Bosons at fillings 1, 3 and 10 of the n = 1 Landau level, with softened Coulomb repulsion

Spinless bosons on the infinite plane are confined to the n = 1 Landau level, with ν particles per flux quantum. Lengths are in magnetic lengths. The Coulomb law is softened over a length 0.5. The pair potential is v(r) = 1/√(r² + 0.25), with transform v̂(k) = 2π exp(−0.5k)/k. The level's form factor is F = 1 − (1/2)x, with x = k². We bound ε, the least interaction energy per particle less the uniform mean field, in this projected model.

Bounds are rounded outwards: lower ones and their terms down, and upper ones (the trial states' energies) up. Gaps and percentages come from the printed numbers.

The guiding centres Rⱼ have a structure factor s = ⟨|Σⱼ exp(ik·Rⱼ)|²⟩/N ≥ 0, averaged over angles and without the mean density's peak. Write x = k² and [f] = ∫s f exp(−x/2) dx. A particle has on average aₘ = 2ν − 2(−1)ᵐ + [Lₘ] ≥ 0 partners of relative angular momentum m, with Laguerre's Lₘ(x). The statistics make aₘ = 0 for odd m. With U = (1 − (1/2)x)² v̂/(4π), ε = ε₀ + [U]/2, where ε₀ = −½∫U exp(−x/2) dx = −0.3122, rounded down. Since s ≥ 0, any W ≤ U has [W] ≤ [U]. A certificate is a W whose moment the constraints bound from below. Interval arithmetic proves each inequality for all x > 0.

ν = 1.
W = −0.0155L₁ + 0.0177L₂ + 0.0038L₃ = 0.006 − 0.0313x + 0.0291x²/2 − 0.0038x³/6 ≤ U

x | 0.5 | 1 | 2.4 | 4 | 7 | 11.3 | 15
U | 0.2793 | 0.0758 | 0.0060 | 0.0920 | 0.3146 | 0.5989 | 0.7866
W | −0.0061 | −0.0114 | 0.0059 | 0.0731 | 0.2826 | 0.5964 | 0.6728

So [W] = 0.0588 − 0.012ν + 0.0177a₂, and ε ≥ −0.3122 + 0.0234 = −0.2888.

ν = 3.
W = −0.0123L₁ + 0.0133L₂ + 0.0019L₃ = 0.0029 − 0.02x + 0.019x²/2 − 0.0019x³/6 ≤ U

x | 0.5 | 1 | 2.2 | 4 | 7 | 10 | 16.2
U | 0.2793 | 0.0758 | 0.0016 | 0.0920 | 0.3146 | 0.5205 | 0.8370
W | −0.0048 | −0.0079 | 0.0015 | 0.0546 | 0.2198 | 0.4362 | 0.8258

So [W] = 0.0474 − 0.0058ν + 0.0133a₂, and ε ≥ −0.3122 + 0.0150 = −0.2972.

ν = 10.
W = −0.0007L₁ + 0.0019L₂ − 0.0026L₃ + 0.0004L₅ = −0.001 + 0.0027x − 0.0019x²/2 − 0.0014x³/6 + 0.002x⁴/24 − 0.0004x⁵/120 ≤ U

x | 0.5 | 1 | 2 | 4 | 7 | 10 | 16.7
U | 0.2793 | 0.0758 | 0 | 0.0920 | 0.3146 | 0.5205 | 0.8566
W | 0.0001 | 0.0006 | −0.00004 | −0.0024 | 0.0354 | 0.1977 | 0.8443

So [W] = 0.0096 + 0.002ν + 0.0019a₂, and ε ≥ −0.3122 + 0.0148 = −0.2974.

From above, a condensate with one vortex in each cell of area 2π has ε = νΣU(G²) exp(−G²/2), over nonzero reciprocal vectors. The triangular lattice's first shells, of six each, have G² = 4π/√3 times 1, 3 and 4, where U = 0.3333, 1.016 and 1.146. The table sums all shells, unrounded, and its rectangular lattice is the best of 93 shapes tried.

State | ν = 1 | ν = 3 | ν = 10
triangular vortex lattice | 0.054 | 0.160 | 0.533
square vortex lattice | 0.051 | 0.151 | 0.502
rectangular vortex lattice, sides 1 : √7.5 | 0.013 | 0.037 | 0.123

Optimized lower bounds follow, first from the pair constraints up to a given m, and last with one group of them left out.

Constraints | ν = 1 | ν = 3 | ν = 10 | Time
s ≥ 0 alone | −0.313 | −0.313 | −0.313 | –
m ≤ 1 | −0.313 | −0.313 | −0.313 | 0.03 s
m ≤ 3 | −0.289 | −0.297 | −0.307 | 0.04 s
m ≤ 5 | −0.289 | −0.297 | −0.297 | 0.07 s
m ≤ 7 | −0.288 | −0.297 | −0.297 | 0.07 s
m ≤ 11 | −0.288 | −0.297 | −0.294 | 0.07 s
m ≤ 15 | −0.288 | −0.297 | −0.294 | 0.1 s
m ≤ 19 | −0.288 | −0.297 | −0.294 | 0.2 s
m ≤ 19 without the statistics' zeros | −0.313 | −0.313 | −0.313 | –
m ≤ 19 without aₘ ≥ 0 | −0.309 | −0.306 | −0.295 | –

With gaps relative to |ε₀|:
At ν = 1, −0.288 ≤ ε ≤ 0.013 (96%).
At ν = 3, −0.297 ≤ ε ≤ 0.037 (107%).
At ν = 10, −0.294 ≤ ε ≤ 0.123 (134%).

The first amplitudes at the relaxations' optima are uncertified, and 0 means under 0.0005.

m | 0 | 2 | 4 | 6
pseudopotential Vₘ | 0.504 | 0.365 | 0.258 | 0.208
ν = 1: aₘ with pair constraints | 2.42 | 0 | 8.20 | 8.33
in the best trial state | 3.31 | 1.97 | 5.12 | 7.77
ν = 3: aₘ with pair constraints | 10.45 | 0 | 20.56 | 19.57
in the best trial state | 9.94 | 5.92 | 15.37 | 23.30
ν = 10: aₘ with pair constraints | 40.10 | 0 | 53.48 | 69.97
in the best trial state | 33.12 | 19.74 | 51.23 | 77.65